Bounds on the charge gap of a C₁₀H₆ hydrocarbon with two triangles and one heptagon in the Hubbard model

The molecule is C₁₀H₆, with the SMILES C=C1C=C2C=C2C2=CC2=C1. Its 10 carbons, numbered in that order, have one π orbital each, and the 12 bonds are 1–2–…–10, 2–10, 4–6 and 7–9. The Hamiltonian is H = −t Σ hᵢⱼ + U Σ nᵢ↑nᵢ↓, where hᵢⱼ = Σσ (c†ᵢσ cⱼσ + h.c.) hops along a bond. Here t = 1 and U = 1, so energies are in units of t.

E(N) is the lowest energy of this finite lattice model with N π electrons and any spin. We bound Δ = E(11) + E(9) − 2E(10), the model's ionization energy less its electron affinity.

Bounds are rounded outwards (lower ones down, upper ones up). Differences and percentages come from the printed numbers.

The Hückel levels are −2.586, −1.956, −1.714, −0.222, −0.209, 0.504, 1, 1.338, 1.827 and 2.018, so 10 free electrons close a shell below a gap of 0.713. Atom by atom, the frontier orbitals are (0, 0, 0.57, 0.12, −0.35, −0.19, 0.19, 0.35, −0.12, −0.57) at −0.209 and (0.31, −0.15, −0.11, 0.21, 0.44, −0.43, −0.43, 0.44, 0.21, −0.11) at 0.504.

energy | N = 9 | N = 10 | N = 11 | second difference
free electrons | −13.165 | −13.374 | −12.870 | 0.713
least interaction energy | 0 | 0 | 1 | 1
best determinant found (upper bounds) | −11.150 | −10.771 | −9.820 | 0.572
Lanczos vector (upper bounds) | −11.285 | −10.936 | −9.963 | 0.624

The Lanczos vectors have spins 1/2, 0 and 1/2. To prove Δ > 0, lower bounds on E(9) and E(11) must add up to more than 2×(−10.936) = −21.872. For each N we minimize ⟨H⟩ over moments for which ⟨A†B⟩ is a positive semidefinite matrix and ⟨A†(Σnᵢ − N)⟩ = 0, averaging over the symmetry (3↔10, 4↔9, 5↔8, 6↔7), and verify the dual solution in interval arithmetic. For N = 9 and 11 every multiplet has a member with total Sᶻ = ½, so that is fixed too. Rung 0 draws A and B from 1, cᵢσ, nᵢ, nᵢ↑nᵢ↓, cᵢ↑cᵢ↓ and the spins Sᵢ, and each later rung adds a family, all together with adjoints, spin-rotated images and i ↔ j.

rung | added | most moments | seconds | E(9) ≥ | E(10) ≥ | E(11) ≥ | Δ ≥ | Δ ≤
0 | – | 331 | 0.4 | −13.109 | −12.940 | −11.835 | −3.072 | 4.632
1 | nᵢ↓cᵢ↑ on the 10 atoms | 473 | 0.6 | −11.591 | −11.137 | −10.156 | 0.125 | 1.026
2 | Sᶻᵢcⱼ↑ + S⁻ᵢcⱼ↓ on the 12 bonds | 1129 | 3.8 | −11.417 | −11.009 | −10.044 | 0.411 | 0.770
3 | Sᶻᵢcₖ↑ + S⁻ᵢcₖ↓ on the 13 pairs i, k two bonds apart | 2429 | 28 | −11.372 | −10.978 | −10.015 | 0.485 | 0.708
4 | c†ⱼ↓cᵢ↑cᵢ↓ on the 12 bonds | 3875 | 83 | −11.359 | −10.970 | −10.005 | 0.508 | 0.692

Rung 1 is the first to prove Δ > 0. By the last, 10 electrons are favoured over both 9 and 11 for every chemical potential between −10.936 + 11.359 = 0.423 and −10.005 + 10.936 = 0.931. The last brackets on the three energies are 0.074, 0.034 and 0.042 wide, which makes that on Δ 0.184 wide, or 29% of the trial states' |Δ|.

Rung 3 gives these bounds when it is told less about the sector.

rung 3 with | E(9) ≥ | E(10) ≥ | E(11) ≥ | Δ ≥ | Δ ≤
no condition on Sᶻ | −11.406 | −10.978 | −10.043 | 0.423 | 0.708
only ⟨Σnᵢ⟩ = N | −11.406 | −10.978 | −10.043 | 0.423 | 0.708

These are some of the last rung's uncertified moments, with the symmetry-averaged trial states' in brackets.

moment | N = 9 | N = 10 | N = 11
⟨n₁⟩ | 0.994 (0.875) | 1.174 (1.181) | 1.270 (1.275)
⟨n₂⟩ | 0.970 (0.941) | 1.020 (1.018) | 1.048 (1.041)
⟨n₃⟩ | 1.077 (1.170) | 1.250 (1.261) | 1.291 (1.300)
⟨n₄⟩ | 0.845 (0.814) | 0.922 (0.919) | 0.957 (0.949)
⟨n₅⟩ | 0.767 (0.812) | 0.835 (0.830) | 1.036 (1.037)
⟨n₆⟩ | 0.828 (0.797) | 0.897 (0.890) | 1.058 (1.055)
Σ⟨nᵢ↑nᵢ↓⟩ | 1.592 (1.704) | 2.170 (2.237) | 2.653 (2.731)

For other values of U rung 3 gives:

U | E(9) | E(10) | E(11) | Δ ≥ | trial Δ | Δ ≤
2 | [−9.968, −9.744] | [−9.048, −8.903] | [−7.581, −7.408] | 0.257 | 0.654 | 0.944
4 | [−8.029, −7.586] | [−6.347, −6.021] | [−3.697, −3.252] | 0.316 | 1.204 | 1.856
8 | [−6.096, −5.501] | [−3.681, −3.394] | [2.093, 2.777] | 2.785 | 4.064 | 4.638
16 | [−4.686, −4.101] | [−1.900, −1.760] | [11.346, 12.074] | 10.180 | 11.493 | 11.773